A particle in a polyomino of 15 squares with two partitions

A · · · ·
B C D E F
G H I J K
L M N O ·

A to O are unit squares. Walls of zero thickness stand between D and E and between L and M. Bound the lowest eigenvalue λ of the continuum −∇² in the lettered region, with ψ = 0 on its walls. Where is the coarse lower bound's slack?

Bounds are rounded outwards (lower ones down, upper ones up). Gaps come from the printed bounds.

Enlarging the region lowers λ, so the enclosing 5×4 box gives λ ≥ π²(1/25 + 1/16) ≥ 1.011. Rounding it into a disc of the same area 15 also lowers it (Faber–Krahn), so λ ≥ 2.4048²π/15 ≥ 1.211. Along a wall-to-wall chord of length ℓ, the kinetic energy is at least π²/ℓ² per unit probability. Summed over the axis-parallel chords through a point, 1/ℓ² is 1/25 + 1/16 = 41/400 in G; 1/25 + 1/9 = 34/225 in H, I and J; 1/16 + 1/9 = 25/144 in B; 1/9 + 1/9 = 2/9 in C, D, M, N and O; 1/25 + 1/4 = 29/100 in K; 1/9 + 1/4 = 13/36 in E; and no less in A, F and L. So λ ≥ 41π²/400 ≥ 1.011.

The inscribed 3×2 rectangle BCDGHI gives λ ≤ 13π²/36 ≤ 3.565. A better trial state mixes the normalized ground states of four rectangles, each extended by zero: u₁ on BCDGHI (3×2, level 3.565), u₂ on CDHIMN (2×3, level 3.565), u₃ on HIJMNO (3×2, level 3.565) and u₄ on EFJK (2×2, level 4.935). Where they overlap, (∫uᵢuⱼ, ∫∇uᵢ·∇uⱼ) is (0.656, 1.44) for u₁u₂ and u₂u₃; (0.193, −0.458) for u₁u₃; (0.0593, −0.353) for u₃u₄. These are rounded to the safe side, and ψ = 9u₁ + 4u₂ + 10u₃ + 2u₄ has ∫ψ² ≥ 337.824 and ∫|∇ψ|² ≤ 844.365, so λ ≤ 2.500.

Hersch's method gives each shared edge its own number p, and adds p∫ψ² over that edge to the energy on one side and −p∫ψ² on the other, which changes nothing in total. Each square then separates into intervals with these Robin coefficients at their ends (∞ at walls), and λ is at least the lowest square's level. The table gives each interval's two coefficients and its ground state, with rounded constants and coordinates measured within the square, and adds up the exact levels, each rounded down.

square | x ends: ground state | y ends: ground state | level ≥
A | (∞, ∞): sin(πx) | (−2.8, ∞): sinh(2.78(1−y)) | 9.869 − 7.720 = 2.149
B | (∞, −0.5): sin(1.17x) | (−0.4, 2.8): sin(0.834(1−y) + 0.29) | 1.358 + 0.695 = 2.053
C | (0.5, 0.1): cos(0.734x − 0.60) | (−0.5, ∞): sin(1.17(1−y)) | 0.538 + 1.358 = 1.896
D | (−0.1, ∞): sin(1.50(1−x)) | (−1.1, ∞): sinh(0.553(1−y)) | 2.263 − 0.307 = 1.956
E | (∞, 0.8): sin(1.96x) | (−1.5, ∞): sinh(1.29(1−y)) | 3.836 − 1.659 = 2.177
F | (−0.8, ∞): sin(0.759(1−x)) | (−0.4, ∞): sin(1.26(1−y)) | 0.576 + 1.598 = 2.174
G | (∞, −1): x | (2.8, 0.4): sin(1.39y + 0.46) | 1.932
H | (1, −0.1): cos(0.781x − 0.91) | (1, 0.5): cos(1.14y − 0.72) | 0.609 + 1.291 = 1.900
I | (0.1, 0.5): cos(0.734x − 0.14) | (0.5, 1.1): cos(1.16y − 0.41) | 0.538 + 1.353 = 1.891
J | (−0.5, 1.4): sin(0.392(1−x) + 0.27) | (0.8, 1.5): cos(1.36y − 0.53) | 0.153 + 1.859 = 2.012
K | (−1.4, ∞): sinh(1.14(1−x)) | (∞, 0.4): sin(1.79y) | −1.301 + 3.206 = 1.905
L | (∞, ∞): sin(πx) | (∞, −2.8): sinh(2.78y) | 9.869 − 7.720 = 2.149
M | (∞, −0.2): sin(1.43x) | (∞, −1): y | 2.050
N | (0.2, 0.5): cos(0.802x − 0.24) | (∞, −0.5): sin(1.17y) | 0.643 + 1.358 = 2.001
O | (−0.5, ∞): sin(1.17(1−x)) | (∞, −0.8): sin(0.759y) | 1.358 + 0.576 = 1.934

Hence λ ≥ 1.891, set by I. Subdividing tightens this. Each row below uses the optimal p on its grid for the lower bound, and Rayleigh–Ritz with piecewise biquadratic functions for the upper one. Graded parts grow as 1:3:5:… from both ends.

parts per side | numbers p | functions | lower | upper | gap/upper | time
1 | 19 | 39 | 1.943 | 2.247 | 14% | 6 ms
2 equal | 98 | 197 | 2.031 | 2.206 | 7.9% | 20 ms
4 equal | 436 | 873 | 2.092 | 2.187 | 4.3% | 40 ms
8 equal | 1832 | 3665 | 2.128 | 2.177 | 2.3% | 0.2 s
8 graded | 1832 | 3665 | 2.147 | 2.170 | 1.1% | 0.2 s
16 graded | 7504 | 15009 | 2.1609 | 2.1678 | 0.32% | 0.8 s

The certificate's 1.891 closes 71% of the gap between Faber–Krahn's 1.211 and the upper bound 2.1678.

With undivided squares, the best p makes all 15 levels equal, and their Lagrange multipliers act as probabilities. On the best trial state the 15 inequalities have a total slack of 2.1678 − 1.943 ≈ 0.22. The shares, uncertified, are:

square | multiplier | trial probability | slack
I | 26.1% | 26.7% | 27.5%
H | 22.3% | 24.7% | 20.5%
N | 10.1% | 10.5% | 0.5%
C | 9.0% | 9.7% | 1.0%
J | 10.0% | 7.1% | 20.1%
D | 4.9% | 5.3% | 6.5%
M | 4.6% | 5.2% | 4.9%
G | 3.9% | 3.8% | 5.4%
O | 3.2% | 2.9% | 1.1%
B | 2.6% | 2.5% | 3.1%
E | 1.4% | 0.7% | 5.2%
K | 0.9% | 0.5% | 1.3%
F | 0.7% | 0.3% | 0.1%
L | 0.2% | 0.1% | 2.4%
A | 0.1% | <0.1% | 0.4%